# Anderson's bound from overlapping clusters, with boundary terms: one C–O π bond and three lone pairs of formyl fluoride

Formyl fluoride (CHFO, SMILES O=CF). It lies in the xy plane. Bond lengths in Å: O–C 1.17. We keep 8 electrons in 5 atom-centred combinations of RHF/cc-pVDZ orbitals, and freeze the other 16. They are 1 = sp(F), 2 = pz(F), 3 = pz(O), 4 = pz(C), 5 = p(O). Only the Coulomb integrals (pp|qq) and the larger exchange integrals (pq|pq) are kept, and the mean field of the others is included in h. Off-diagonal elements of h that are smaller than 40 millihartree are dropped.

H = Σ h_pq E_pq + ½ Σ (pq|rs) (E_pq E_rs − δ_qr E_ps), where E_pq = a†_p↑ a_q↑ + a†_p↓ a_q↓. It is defined by these rounded integrals, in units of 10 millihartree, with h_pq = h_qp and (pq|rs) = (qp|rs) = (rs|pq). Any others are zero.
h11 = −474, h22 = −417, h33 = −342, h44 = −293, h55 = −345, h24 = −12, h34 = −18
(11|11) = 101, (11|22) = 85, (11|33) = 22, (11|44) = 31, (11|55) = 23, (22|22) = 91, (22|33) = 24, (22|44) = 35, (22|55) = 25, (33|33) = 82, (33|44) = 39, (33|55) = 70, (44|44) = 65, (44|55) = 39, (55|55) = 74
(12|12) = 14, (35|35) = 4

Proved bounds are rounded outwards, and the gaps between them come from the printed numbers. Means, estimates and other approximate numbers below are rounded one at a time, so a list of them can miss its exact total in the last digit, and one that shows as zero may just be small. The bounds and gains that are used to compare choices come from unrounded coefficients, so a proof with rounded ones can differ from them. Choices that are combined are tuned again together, so their gains do not simply add.

The aim is to bound the lowest energy E of 8 electrons from below. If H is a sum of terms H_c on small clusters, and each has the lowest level e_c, then every H_c − e_c is a sum of squares, and E ≥ Σ e_c. Let z1 = E_11 − 1 be the excess of electrons in orbital 1, S1 its spin, T12 = E_12 + E_21 a hop and P12 = (E_12² + E_21²)/2 a pair hop, and so on.

## A trial state

For an upper bound use a Gutzwiller state ψ. Start from the determinant with these molecular orbitals, given as unnormalized combinations of orbitals 1 to 5:
two electrons in each of (1, 0, 0, 0, 0), (0, 10, −1, 1, 0), (0, 0, 5, 2, 0) and (0, 0, 0, 0, 1)
Expand it in occupations of the original orbitals, and multiply each term by g_p for every doubly occupied p, with g = (1, 0.6, 0.4, 1, 1).
Summing exactly over its determinants gives ⟨z⟩ ≈ (1.00, 0.93, 0.28, −0.22, 1.00) and E ≤ −1888.49.

## Making H short-ranged

Choose a few clusters so that every hop and exchange integral lies in one, preferring those whose couplings are strong and share an orbital: A = {1, 2, 4}, B = {2, 3, 4} and C = {3, 4, 5}. We allow at most four clusters of three orbitals, and stop sooner if an extra one would add little in that respect.
In terms of the z, H has the constant −1487, the linear terms −269.5 z1 − 209.5 z2 − 148 z3 − 116.5 z4 − 153 z5, and the repulsion ½ Σ J_pq z_p z_q, with J_pq = (pp|qq) − ½ (pq|pq) for p ≠ q and J_pp = (pp|pp). An exchange integral also contributes (pq|pq)(P_pq − 2 S_p·S_q). The repulsion reaches beyond the clusters, so split it into a part that fits inside them and a long-ranged part W(z) that is a sum of squares when the charges add up to zero. The more is kept inside, the less is lost with W. Tuned numerically for clusters that share each term equally, and rounded, the part inside is
−33.6 z1² + 34.6 z2² + 16.3 z3² + 29.1 z4² − 7.9 z5² + 6.5 z1 z2 + 3.5 z1 z4 + 8.6 z2 z3 + 29.2 z2 z4 + 13.7 z3 z4 + 0.1 z3 z5 − 1.3 z4 z5
Exact elimination shows that the rest, W, is nonnegative for charges that add up to zero. So W(z − m) ≥ 0 for m = (1, 0.9, 0.3, −0.2, 1), which is near ⟨z⟩ and has the same sum as z. Dropping that square leaves W(z) − W(z − m), which has at most a constant and terms that are linear in z. Since Σ z = 3, we can also take a tuned chemical potential μ = −5.2 from every linear term and put it in the constant, which matters because the number of electrons in a cluster is not fixed. Then
H ≥ −1767.644 − 7.65 z1 − 84.72 z2 − 29.28 z3 − 32.05 z4 − 0.19 z5 − 33.6 z1² + 34.6 z2² + 16.3 z3² + 29.1 z4² − 7.9 z5² + 6.5 z1 z2 + 3.5 z1 z4 + 8.6 z2 z3 + 29.2 z2 z4 + 13.7 z3 z4 + 0.1 z3 z5 − 1.3 z4 z5 − 28 S1·S2 + 14 P12 − 12 T24 − 18 T34 − 8 S3·S5 + 4 P35

## Equal shares

Divide each term about equally among the clusters that contain it:
HA = −7.65 z1 − 42.4 z2 − 10.7 z4 − 33.6 z1² + 17.3 z2² + 9.7 z4² + 6.5 z1 z2 − 28 S1·S2 + 14 P12 + 3.5 z1 z4 + 14.6 z2 z4 − 6 T24
HB = −42.32 z2 − 14.6 z3 − 10.7 z4 + 17.3 z2² + 8.2 z3² + 9.7 z4² + 8.6 z2 z3 + 14.6 z2 z4 − 6 T24 + 6.8 z3 z4 − 9 T34
HC = −14.68 z3 − 10.65 z4 − 0.19 z5 + 8.1 z3² + 9.7 z4² − 7.9 z5² + 6.9 z3 z4 − 9 T34 + 0.1 z3 z5 − 8 S3·S5 + 4 P35 − 1.3 z4 z5

| cluster | lowest level, rounded down, with its three best numbers of electrons |
| --- | --- |
| A | −61.42 with 3 (doublet); −61.42 with 4 (singlet); −61.44 with 5 (doublet) |
| B | −27.78 with 3 (doublet); −41.44 with 4 (singlet); −28.77 with 5 (doublet) |
| C | −21.57 with 2 (singlet); −21.71 with 4 (singlet); −21.71 with 5 (doublet) |

So E ≥ −1767.644 − 61.44 − 41.44 − 21.71 = −1892.234.

## Where the clusters disagree

The bound can be low because we dropped a square, or because the separate ground states of the clusters fail to fit together into one state of all the electrons. To fit, they must at least agree about the orbitals that they share. We compare seven types of operator on those orbitals: charges, squared charges, products of charges, hops, spin couplings, pair hops and hops times charges, by which we mean (z_p + z_q) T_pq. Here are the means in those ground states, for up to three operators of each type, on which they differ most.

| operator | in each cluster | in ψ |
| --- | --- | --- |
| z3 | 0.35 in B, 0.07 in C | 0.28 |
| z4 | 0.07 in A, −0.29 in B, −0.05 in C | −0.22 |
| z3² | 0.47 in B, 0.37 in C | 0.38 |
| z4² | 0.07 in A, 0.45 in B, 0.37 in C | 0.38 |
| z2 z4 | 0.00 in A, −0.31 in B | −0.25 |
| T24 | 0.49 in A, 0.55 in B | 0.56 |
| S2·S4 | 0.00 in A, −0.03 in B | −0.02 |
| P24 | 0.00 in A, 0.03 in B | 0.02 |
| (z2 + z4) T24 | 0.49 in A, 0.21 in B | 0.28 |
| z3 z4 | −0.43 in B, −0.35 in C | −0.34 |
| T34 | 1.78 in B, 1.90 in C | 1.72 |
| S3·S4 | −0.38 in B, −0.47 in C | −0.44 |
| P34 | 0.30 in B, 0.36 in C | 0.24 |
| (z3 + z4) T34 | 0.06 in B, 0.00 in C | 0.06 |

Adding x times an operator to one cluster and taking it from another leaves the sum unchanged. To first order it raises the bound by x times the difference of the means, so it should be added where its mean is larger. But that holds only until another level of a cluster becomes its lowest, which can be almost at once, as tuning μ tends to leave two levels nearly tied. So the means are only a guide. Even operators that aren't in H can be moved.

Here is the bound when some types of operator may be moved in the best way, with μ and the split of the repulsion tuned again each time (computed, not proved). With exactly equal shares it is about −1892.17, and all the types together would give about −1888.54. To find which of them matter, add them one at a time, best first. Stop at four, or once all the rest would gain less than 1 millihartree or 8% of the remaining gap to the upper bound. Besides rounding, two things can make a proof fall short of these bounds: its tuning favours small coefficients, and leaves W a safety margin.

Alone: charges, −1888.54; squared charges, −1889.77; products of charges, −1890.77; hops, −1892.00; spin couplings, −1892.10; pair hops, −1892.16; hops times charges, −1891.42. Take the charges.

## A second bound

Tuned again for that choice, and rounded, the part inside is
38.2 z2² + 24.2 z3² + 0.2 z4² + 10.1 z5² + 62.3 z1 z2 − 6.4 z1 z4 − 4.5 z2 z4 − 10 z3 z4 + 32.9 z3 z5 − 11.4 z4 z5
Exact elimination shows that the new W is also nonnegative for charges that add up to zero. With the same m, and μ = −3.4,
H ≥ −1638.947 − 128.85 z1 − 152.96 z2 − 65.62 z3 + 12.03 z4 − 49.85 z5 + 38.2 z2² + 24.2 z3² + 0.2 z4² + 10.1 z5² + 62.3 z1 z2 − 6.4 z1 z4 − 4.5 z2 z4 − 10 z3 z4 + 32.9 z3 z5 − 11.4 z4 z5 − 28 S1·S2 + 14 P12 − 12 T24 − 18 T34 − 8 S3·S5 + 4 P35

Letting the charges move, and rounding, gives
HA = −128.85 z1 − 106.9 z2 + 7.3 z4 + 19.1 z2² + 0.1 z4² + 62.3 z1 z2 − 28 S1·S2 + 14 P12 − 6.4 z1 z4 − 2.3 z2 z4 − 6 T24
HB = −46.06 z2 − 16.4 z3 − 2.8 z4 + 19.1 z2² + 12.1 z3² + 0.1 z4² − 2.2 z2 z4 − 6 T24 − 5 z3 z4 − 9 T34
HC = −49.22 z3 + 7.53 z4 − 49.85 z5 + 12.1 z3² + 10.1 z5² − 5 z3 z4 − 9 T34 + 32.9 z3 z5 − 8 S3·S5 + 4 P35 − 11.4 z4 z5

| cluster | lowest level, rounded down, with its three best numbers of electrons |
| --- | --- |
| A | −155.63 with 4 (singlet); −155.65 with 5 (doublet); −155.65 with 6 (singlet) |
| B | −41.25 with 4 (singlet); −41.19 with 5 (doublet); −41.16 with 6 (singlet) |
| C | −52.76 with 4 (singlet); −52.8 with 5 (doublet); −52.84 with 6 (singlet) |

So E ≥ −1638.947 − 155.65 − 41.25 − 52.84 = −1888.687.

The lower bound is at most 0.20 below the upper bound. Evaluating each nonnegative part in ψ shows where that slack lies.

| part | slack |
| --- | --- |
| the dropped square W(z − m) | 0.03 |
| cluster A, above its lowest level | 0.02 |
| cluster B, above its lowest level | 0.03 |
| cluster C, above its lowest level | 0.10 |
| rounding of the total and of the rows above | 0.02 |

## Result

So, rounding outwards, −1888.69 ≤ E ≤ −1888.49 is proved for this Hamiltonian. The window is 0.20 wide (about 2.0 millihartree). Diagonalizing in floating point gives E ≈ −1888.54, which isn't part of the proof.

# The same method for two O–O σ bonds and one lone pair of trioxidane with its O2–O3 bond stretched to 2.65 Å

Trioxidane (H₂O₃, SMILES OOO, with its heavy atoms numbered from the left), with its O2–O3 bond stretched from 1.39 to 2.65 Å. Bond lengths in Å: O1–O2 1.39. We keep 6 electrons in 5 atom-centred combinations of RHF/6-31G orbitals, and freeze the other 20. They are 1 = sp(O1→O2), 2 = sp(O2→O1), 3 = p(O2), 4 = p(O2→O3), 5 = p(O3→O2). Only the Coulomb integrals (pp|qq) and the larger exchange integrals (pq|pq) are kept, and the mean field of the others is included in h. Off-diagonal elements of h that are smaller than 40 millihartree are dropped.

H = Σ h_pq E_pq + ½ Σ (pq|rs) (E_pq E_rs − δ_qr E_ps), where E_pq = a†_p↑ a_q↑ + a†_p↓ a_q↓. It is defined by these rounded integrals, in units of 10 millihartree, with h_pq = h_qp and (pq|rs) = (qp|rs) = (rs|pq). Any others are zero.
h11 = −274, h22 = −374, h33 = −348, h44 = −338, h55 = −166, h12 = −39, h45 = −4
(11|11) = 94, (11|22) = 49, (11|33) = 40, (11|44) = 41, (11|55) = 20, (22|22) = 95, (22|33) = 78, (22|44) = 75, (22|55) = 22, (33|33) = 82, (33|44) = 71, (33|55) = 21, (44|44) = 76, (44|55) = 23, (55|55) = 71
(23|23) = 6, (24|24) = 5, (34|34) = 4

The aim is to bound the lowest energy E of 6 electrons from below.

## A trial state

For an upper bound use a Gutzwiller state ψ. Start from the determinant with these molecular orbitals, given as unnormalized combinations of orbitals 1 to 5:
two electrons in each of (20, 19, 0, 0, 0), (0, 0, 1, 0, 0) and (0, 0, 0, 20, 19)
Expand it in occupations of the original orbitals, and multiply each term by g_p for every doubly occupied p, with g = (0.75, 0.75, 1, 0.15, 0.15).
Summing exactly over its determinants gives ⟨z⟩ ≈ (0.04, −0.04, 1.00, 0.00, 0.00) and E ≤ −1188.28.

## Making H short-ranged

Choose a few clusters so that every hop and exchange integral lies in one, preferring those whose couplings are strong and share an orbital: A = {1, 2, 3}, B = {1, 2, 4}, C = {2, 3, 4} and D = {2, 4, 5}. We allow at most four clusters of three orbitals, and stop sooner if an extra one would add little in that respect.
In terms of the z, H has the constant −1067.5, the linear terms −77 z1 − 108 z2 − 102 z3 − 94.5 z4 − 44.5 z5, and the repulsion ½ Σ J_pq z_p z_q, with J_pq = (pp|qq) − ½ (pq|pq) for p ≠ q and J_pp = (pp|pp). An exchange integral also contributes (pq|pq)(P_pq − 2 S_p·S_q). The repulsion reaches beyond the clusters, so split it into a part that fits inside them and a long-ranged part W(z) that is a sum of squares when the charges add up to zero. Tuned numerically for clusters that share each term equally, and rounded, the part inside is
22.2 z1² − 1.2 z2² + 9 z3² + 5 z4² + 39.7 z5² − 24.1 z1 z2 − 13.3 z1 z3 − 12.2 z1 z4 − 4 z2 z3 − 6.7 z2 z4 − 20.7 z2 z5 + 4.1 z3 z4 + 2.5 z4 z5
Exact elimination shows that the rest, W, is nonnegative for charges that add up to zero. So W(z − m) ≥ 0 for m = (0, 0, 1, 0, 0), which is near ⟨z⟩ and has the same sum as z. Dropping that square leaves W(z) − W(z − m), which has at most a constant and terms that are linear in z. Since Σ z = 1, we can also take a tuned chemical potential μ = −27.9 from every linear term and put it in the constant, which matters because the number of electrons in a cluster is not fixed. Then
H ≥ −1127.4 + 4.2 z1 − 1.1 z2 − 10.1 z3 − 1.7 z4 + 4.4 z5 + 22.2 z1² − 1.2 z2² + 9 z3² + 5 z4² + 39.7 z5² − 24.1 z1 z2 − 13.3 z1 z3 − 12.2 z1 z4 − 4 z2 z3 − 6.7 z2 z4 − 20.7 z2 z5 + 4.1 z3 z4 + 2.5 z4 z5 − 39 T12 − 12 S2·S3 + 6 P23 − 10 S2·S4 + 5 P24 − 8 S3·S4 + 4 P34 − 4 T45

## Equal shares

Divide each term about equally among the clusters that contain it:
HA = 2.1 z1 − 0.3 z2 − 5 z3 + 11.1 z1² − 0.3 z2² + 4.5 z3² − 12.1 z1 z2 − 19.5 T12 − 13.3 z1 z3 − 2 z2 z3 − 6 S2·S3 + 3 P23
HB = 2.1 z1 − 0.3 z2 − 0.6 z4 + 11.1 z1² − 0.3 z2² + 1.7 z4² − 12 z1 z2 − 19.5 T12 − 12.2 z1 z4 − 2.2 z2 z4 − 3.3 S2·S4 + 1.7 P24
HC = −0.3 z2 − 5.1 z3 − 0.6 z4 − 0.3 z2² + 4.5 z3² + 1.7 z4² − 2 z2 z3 − 6 S2·S3 + 3 P23 − 2.2 z2 z4 − 3.3 S2·S4 + 1.7 P24 + 4.1 z3 z4 − 8 S3·S4 + 4 P34
HD = −0.2 z2 − 0.5 z4 + 4.4 z5 − 0.3 z2² + 1.6 z4² + 39.7 z5² − 2.3 z2 z4 − 3.4 S2·S4 + 1.6 P24 − 20.7 z2 z5 + 2.5 z4 z5 − 4 T45

| cluster | lowest level, rounded down, with its three best numbers of electrons |
| --- | --- |
| A | −29.37 with 3 (doublet); −30.29 with 4 (singlet); −21.4 with 5 (doublet) |
| B | −28.02 with 2 (singlet); −29.32 with 3 (doublet); −28.55 with 4 (singlet) |
| C | −4.29 with 2 (singlet); −4.33 with 3 (quartet); −4.4 with 4 (singlet) |
| D | −2.4 with 2 (singlet); −2.28 with 4 (singlet); −2.34 with 5 (doublet) |

So E ≥ −1127.4 − 30.29 − 29.32 − 4.4 − 2.4 = −1193.81.

## Where the clusters disagree

The bound can be low because we dropped a square, or because the separate ground states of the clusters fail to fit together into one state of all the electrons. Here are the means in those ground states, for up to three operators of each type, on which they differ most.

| operator | in each cluster | in ψ |
| --- | --- | --- |
| z2 | −0.12 in A, 0.03 in B, 1.00 in C, −1.00 in D | −0.04 |
| z3 | 1.00 in A, 0.75 in C | 1.00 |
| z4 | 0.00 in B, −0.74 in C, 0.08 in D | 0.00 |
| z2² | 0.38 in A, 0.36 in B, 1.00 in C, 1.00 in D | 0.36 |
| z4² | 0.00 in B, 1.00 in C, 0.10 in D | 0.02 |
| z2 z3 | −0.13 in A, 0.74 in C | −0.04 |
| P23 | −0.03 in A, 0.03 in C | 0.00 |
| z2 z4 | 0.00 in B, −0.75 in C, −0.08 in D | 0.00 |
| P24 | 0.00 in B, −0.07 in C, 0.00 in D | 0.00 |

Here is the bound when some types of operator may be moved in the best way, with μ and the split of the repulsion tuned again each time (computed, not proved). With exactly equal shares it is about −1193.70, and all the types together would give about −1188.63.

Alone: charges, −1189.55; squared charges, −1191.21; products of charges, −1191.90; hops, −1193.70; spin couplings, −1192.19; pair hops, −1193.67; hops times charges, −1193.70. Take the charges.

Adding next: squared charges, −1189.42; products of charges, −1189.53; hops, −1189.55; spin couplings, −1188.88; pair hops, −1189.54; hops times charges, −1189.55. Take the spin couplings.

Adding next: squared charges, −1188.68; products of charges, −1188.74; hops, −1188.79; pair hops, −1188.82; hops times charges, −1188.88. Take the squared charges.

## A second bound

Tuned again for that choice, and rounded, the part inside is
19.7 z1² + 1.1 z2² + 13.6 z3² + 8.7 z4² + 41.7 z5² − 24.6 z1 z2 − 14.2 z1 z3 − 14.4 z1 z4 + 1.8 z2 z3 − 1.8 z2 z4 − 17 z2 z5 + 12.5 z3 z4
Exact elimination shows that the new W is also nonnegative for charges that add up to zero. With the same m, and μ = −18.9,
H ≥ −1113.8 − 3.9 z1 − 15.9 z2 − 28.3 z3 − 19.1 z4 − 4.6 z5 + 19.7 z1² + 1.1 z2² + 13.6 z3² + 8.7 z4² + 41.7 z5² − 24.6 z1 z2 − 14.2 z1 z3 − 14.4 z1 z4 + 1.8 z2 z3 − 1.8 z2 z4 − 17 z2 z5 + 12.5 z3 z4 − 39 T12 − 12 S2·S3 + 6 P23 − 10 S2·S4 + 5 P24 − 8 S3·S4 + 4 P34 − 4 T45

Letting the charges, spin couplings and squared charges move, and rounding, gives
HA = 4.1 z1 − 8.9 z2 − 8.1 z3 + 12.3 z1² + 10.1 z2² + 6.8 z3² − 12.3 z1 z2 − 19.5 T12 − 16 S1·S2 − 14.2 z1 z3 + 0.9 z2 z3 − 6 S2·S3 + 3 P23
HB = −8 z1 − 6 z2 + 0.4 z4 + 7.4 z1² − 9.3 z2² + 1.1 z4² − 12.3 z1 z2 − 19.5 T12 + 16 S1·S2 − 14.4 z1 z4 − 0.6 z2 z4 − 9.7 S2·S4 + 1.7 P24
HC = −z2 − 20.2 z3 − 12.9 z4 + 0.1 z2² + 6.8 z3² + z4² + 0.9 z2 z3 − 6 S2·S3 + 3 P23 − 0.6 z2 z4 + 1.7 P24 + 12.5 z3 z4 − 8 S3·S4 + 4 P34
HD = −6.6 z4 − 4.6 z5 + 0.2 z2² + 6.6 z4² + 41.7 z5² − 0.6 z2 z4 − 0.3 S2·S4 + 1.6 P24 − 17 z2 z5 − 4 T45

| cluster | lowest level, rounded down, with its three best numbers of electrons |
| --- | --- |
| A | −18.68 with 3 (doublet); −18.64 with 4 (singlet); −18.66 with 5 (doublet) |
| B | −41.67 with 2 (singlet); −41.66 with 4 (singlet); −41.7 with 6 (singlet) |
| C | −13.44 with 3 (doublet); −13.44 with 4 (singlet); −13.4 with 6 (singlet) |
| D | −1.29 with 2 (singlet); −1.31 with 3 (doublet); −1.21 with 4 (singlet) |

So E ≥ −1113.8 − 18.68 − 41.7 − 13.44 − 1.31 = −1188.93.

The lower bound is at most 0.65 below the upper bound.

| part | slack |
| --- | --- |
| the dropped square W(z − m) | 0.04 |
| cluster A, above its lowest level | 0.08 |
| cluster B, above its lowest level | 0.32 |
| cluster C, above its lowest level | 0.10 |
| cluster D, above its lowest level | 0.09 |
| rounding of the total and of the rows above | 0.02 |

## Result

So −1188.93 ≤ E ≤ −1188.28 is proved for this Hamiltonian. The window is 0.65 wide (about 6.5 millihartree). Diagonalizing in floating point gives E ≈ −1188.60, which isn't part of the proof.

# The same method for 4 electrons in 6 orbitals of the triplet N[C][Na]

The triplet CH₂NNa (SMILES N[C][Na]). Its heavy atoms lie in the xy plane. Bond lengths in Å: N–C 1.34. We keep 4 electrons in 6 atom-centred combinations of ROHF/def2-SVP orbitals of the triplet, and freeze the other 22. They are 1 = p(N), 2 = p(C), 3 = pz(C), 4 = s(Na), 5 = p(Na), 6 = pz(Na). Only the Coulomb integrals (pp|qq) and the larger exchange integrals (pq|pq) are kept, and the mean field of the others is included in h. Off-diagonal elements of h that are smaller than 30 millihartree are dropped.

H = Σ h_pq E_pq + ½ Σ (pq|rs) (E_pq E_rs − δ_qr E_ps), where E_pq = a†_p↑ a_q↑ + a†_p↓ a_q↓. It is defined by these rounded integrals, in units of 10 millihartree, with h_pq = h_qp and (pq|rs) = (qp|rs) = (rs|pq). Any others are zero.
h11 = −154, h22 = −130, h33 = −129, h44 = −55, h55 = −51, h66 = −52, h12 = −14, h24 = −3, h25 = −3, h36 = −4
(11|11) = 69, (11|22) = 34, (11|33) = 33, (11|44) = 12, (11|55) = 14, (11|66) = 13, (22|22) = 63, (22|33) = 53, (22|44) = 15, (22|55) = 16, (22|66) = 16, (33|33) = 56, (33|44) = 15, (33|55) = 16, (33|66) = 16, (44|44) = 21, (44|55) = 19, (44|66) = 19, (55|55) = 21, (55|66) = 18, (66|66) = 21
(23|23) = 3, (45|45) = 4, (46|46) = 4

The aim is to bound the lowest energy E of 4 electrons from below.

## A trial state

For an upper bound use a Gutzwiller state ψ. Start from the determinant with these molecular orbitals, given as unnormalized combinations of orbitals 1 to 6:
two electrons in (50, 20, 0, 1, 1, 0)
one up electron in each of (0, 0, 50, 0, 0, 7) and (−5, 8, 0, 50, 2, 0)
Expand it in occupations of the original orbitals, and multiply each term by g_p for every doubly occupied p, with g = (0.65, 0.7, 1, 1, 1, 1).
Summing exactly over its determinants gives ⟨z⟩ ≈ (0.55, −0.53, −0.02, −0.03, −1.00, −0.98) and E ≤ −335.81.

## Making H short-ranged

Choose a few clusters so that every hop and exchange integral lies in one, preferring those whose couplings are strong and share an orbital: A = {1, 2, 3}, B = {1, 2, 4}, C = {2, 4, 5} and D = {3, 4, 6}. We allow at most four clusters of three orbitals, and stop sooner if an extra one would add little in that respect.
In terms of the z, H has the constant −267.5, the linear terms −13.5 z1 + 34 z2 + 30.5 z3 + 31.5 z4 + 40.5 z5 + 38.5 z6, and the repulsion ½ Σ J_pq z_p z_q, with J_pq = (pp|qq) − ½ (pq|pq) for p ≠ q and J_pp = (pp|pp). An exchange integral also contributes (pq|pq)(P_pq − 2 S_p·S_q). The repulsion reaches beyond the clusters, so split it into a part that fits inside them and a long-ranged part W(z) that is a sum of squares when the charges add up to zero. Tuned numerically for clusters that share each term equally, and rounded, the part inside is
20.3 z1² + 4 z2² + 7.5 z3² + 3.1 z4² + 1.3 z5² + 1.3 z6² − 5.8 z1 z2 − 1.1 z1 z3 − 1.9 z1 z4 + 4 z2 z3 − 3.2 z2 z4 − 1.7 z2 z5 − 1.1 z3 z4 + 1.5 z3 z6 + 0.8 z4 z5 + 0.7 z4 z6
Exact elimination shows that the rest, W, is nonnegative for charges that add up to zero. So W(z − m) ≥ 0 for m = (0.5, −0.5, 0, 0, −1, −1), which is near ⟨z⟩ and has the same sum as z. Dropping that square leaves W(z) − W(z − m), which has at most a constant and terms that are linear in z. Since Σ z = −2, we can also take a tuned chemical potential μ = −8.4 from every linear term and put it in the constant, which matters because the number of electrons in a cluster is not fixed. Then
H ≥ −290.925 − 37.8 z1 + 1.1 z2 + 1.7 z3 + 5.25 z4 + 10.65 z5 + 9 z6 + 20.3 z1² + 4 z2² + 7.5 z3² + 3.1 z4² + 1.3 z5² + 1.3 z6² − 5.8 z1 z2 − 1.1 z1 z3 − 1.9 z1 z4 + 4 z2 z3 − 3.2 z2 z4 − 1.7 z2 z5 − 1.1 z3 z4 + 1.5 z3 z6 + 0.8 z4 z5 + 0.7 z4 z6 − 14 T12 − 6 S2·S3 + 3 P23 − 3 T24 − 3 T25 − 4 T36 − 8 S4·S5 + 4 P45 − 8 S4·S6 + 4 P46

## Equal shares

Divide each term about equally among the clusters that contain it:
HA = −18.9 z1 + 0.4 z2 + 0.8 z3 + 10.2 z1² + 1.3 z2² + 3.8 z3² − 2.9 z1 z2 − 7 T12 − 1.1 z1 z3 + 4 z2 z3 − 6 S2·S3 + 3 P23
HB = −18.9 z1 + 0.4 z2 + 1.8 z4 + 10.1 z1² + 1.3 z2² + z4² − 2.9 z1 z2 − 7 T12 − 1.9 z1 z4 − 1.6 z2 z4 − 1.5 T24
HC = 0.3 z2 + 1.8 z4 + 10.65 z5 + 1.4 z2² + z4² + 1.3 z5² − 1.6 z2 z4 − 1.5 T24 − 1.7 z2 z5 − 3 T25 + 0.8 z4 z5 − 8 S4·S5 + 4 P45
HD = 0.9 z3 + 1.65 z4 + 9 z6 + 3.7 z3² + 1.1 z4² + 1.3 z6² − 1.1 z3 z4 + 1.5 z3 z6 − 4 T36 + 0.7 z4 z6 − 8 S4·S6 + 4 P46

| cluster | lowest level, rounded down, with its three best numbers of electrons |
| --- | --- |
| A | −13.67 with 3 (doublet); −13.66 with 4 (singlet); −9.9 with 5 (doublet) |
| B | −14.27 with 2 (singlet); −14.19 with 3 (doublet); −14 with 4 (singlet) |
| C | −11.55 with 0 (singlet); −11.6 with 1 (doublet); −11.62 with 2 (singlet) |
| D | −9.11 with 1 (doublet); −9.29 with 2 (triplet); −9.28 with 3 (doublet) |

So E ≥ −290.925 − 13.67 − 14.27 − 11.62 − 9.29 = −339.775.

## Where the clusters disagree

The bound can be low because we dropped a square, or because the separate ground states of the clusters fail to fit together into one state of all the electrons. Here are the means in those ground states, for up to three operators of each type, on which they differ most.

| operator | in each cluster | in ψ |
| --- | --- | --- |
| z2 | −0.53 in A, −0.53 in B, −0.06 in C | −0.53 |
| z3 | 0.00 in A, −0.14 in D | −0.02 |
| z4 | −0.99 in B, 0.01 in C, 0.00 in D | −0.03 |
| z2² | 0.56 in A, 0.57 in B, 0.27 in C | 0.57 |
| z3² | 0.00 in A, 0.14 in D | 0.02 |
| z4² | 0.99 in B, 0.26 in C, 0.00 in D | 0.03 |
| z2 z4 | 0.53 in B, −0.24 in C | 0.00 |
| T24 | 0.10 in B, 1.70 in C | 0.30 |
| S2·S4 | 0.00 in B, −0.54 in C | 0.00 |
| P24 | 0.00 in B, 0.24 in C | 0.00 |
| (z2 + z4) T24 | −0.10 in B, −0.04 in C | −0.22 |

Here is the bound when some types of operator may be moved in the best way, with μ and the split of the repulsion tuned again each time (computed, not proved). With exactly equal shares it is about −339.51, and all the types together would give about −337.13.

Alone: charges, −338.05; squared charges, −338.75; products of charges, −339.35; hops, −338.96; spin couplings, −339.30; pair hops, −339.41; hops times charges, −339.50. Take the charges.

Adding next: squared charges, −337.68; products of charges, −337.92; hops, −337.70; spin couplings, −337.97; pair hops, −338.03; hops times charges, −337.71. Take the squared charges.

Adding next: products of charges, −337.57; hops, −337.29; spin couplings, −337.56; pair hops, −337.65; hops times charges, −337.45. Take the hops.

Adding next: products of charges, −337.28; spin couplings, −337.27; pair hops, −337.26; hops times charges, −337.22. Take the hops times charges.

## A second bound

Tuned again for that choice, and rounded, the part inside is
14.7 z1² + 7.5 z2² + 9.6 z3² + 10 z4² − 0.5 z5² + 3.3 z6² − 9.7 z1 z2 − 4.9 z1 z3 − 1.7 z1 z4 + 9.6 z2 z3 − 2.1 z2 z4 − 0.9 z2 z5 + 0.7 z3 z4 + 1.3 z3 z6 + 7.9 z4 z5 + 10.7 z4 z6
Exact elimination shows that the new W is also nonnegative for charges that add up to zero. With the same m, and μ = −13.2,
H ≥ −280.275 − 29.35 z1 + 12.15 z2 + 11 z3 + 27.6 z4 + 12.25 z5 + 17.8 z6 + 14.7 z1² + 7.5 z2² + 9.6 z3² + 10 z4² − 0.5 z5² + 3.3 z6² − 9.7 z1 z2 − 4.9 z1 z3 − 1.7 z1 z4 + 9.6 z2 z3 − 2.1 z2 z4 − 0.9 z2 z5 + 0.7 z3 z4 + 1.3 z3 z6 + 7.9 z4 z5 + 10.7 z4 z6 − 14 T12 − 6 S2·S3 + 3 P23 − 3 T24 − 3 T25 − 4 T36 − 8 S4·S5 + 4 P45 − 8 S4·S6 + 4 P46

Letting the charges, squared charges, hops and hops times charges move, and rounding, gives
HA = −12.7 z1 + 8.3 z2 + 7.7 z3 + 3.7 z1² + 7.4 z2² + 3.6 z3² − 4.8 z1 z2 − 7 T12 − 2(z1 + z2) T12 − 4.9 z1 z3 + 9.6 z2 z3 − 6 S2·S3 + 3 P23
HB = −16.65 z1 + 3.2 z2 + 7.6 z4 + 11 z1² − 0.7 z2² + 6.8 z4² − 4.9 z1 z2 − 7 T12 + 2(z1 + z2) T12 − 1.7 z1 z4 − 1.1 z2 z4 − 2.5 T24 + 0.4(z2 + z4) T24
HC = 0.65 z2 + 8.6 z4 + 12.25 z5 + 0.8 z2² + 1.7 z4² − 0.5 z5² − z2 z4 − 0.5 T24 − 0.4(z2 + z4) T24 − 0.9 z2 z5 − 3 T25 + 7.9 z4 z5 − 8 S4·S5 + 4 P45
HD = 3.3 z3 + 11.4 z4 + 17.8 z6 + 6 z3² + 1.5 z4² + 3.3 z6² + 0.7 z3 z4 + 1.3 z3 z6 − 4 T36 + 10.7 z4 z6 − 8 S4·S6 + 4 P46

| cluster | lowest level, rounded down, with its three best numbers of electrons |
| --- | --- |
| A | −12.73 with 2 (singlet); −13.72 with 3 (doublet); −13.75 with 4 (singlet) |
| B | −14.32 with 2 (singlet); −14.28 with 3 (doublet); −11 with 4 (singlet) |
| C | −13.5 with 0 (singlet); −13.55 with 1 (doublet); −13.57 with 2 (singlet) |
| D | −15.49 with 1 (doublet); −15.49 with 2 (triplet); −14.06 with 3 (doublet) |

So E ≥ −280.275 − 13.75 − 14.32 − 13.57 − 15.49 = −337.405.

The lower bound is at most 1.60 below the upper bound.

| part | slack |
| --- | --- |
| the dropped square W(z − m) | 0.44 |
| cluster A, above its lowest level | 0.32 |
| cluster B, above its lowest level | 0.35 |
| cluster C, above its lowest level | 0.28 |
| cluster D, above its lowest level | 0.20 |
| rounding of the total and of the rows above | 0.01 |

## Result

So, rounding outwards, −337.41 ≤ E ≤ −335.81 is proved for this Hamiltonian. The window is 1.60 wide (about 16 millihartree). Diagonalizing in floating point gives E ≈ −335.95, which isn't part of the proof.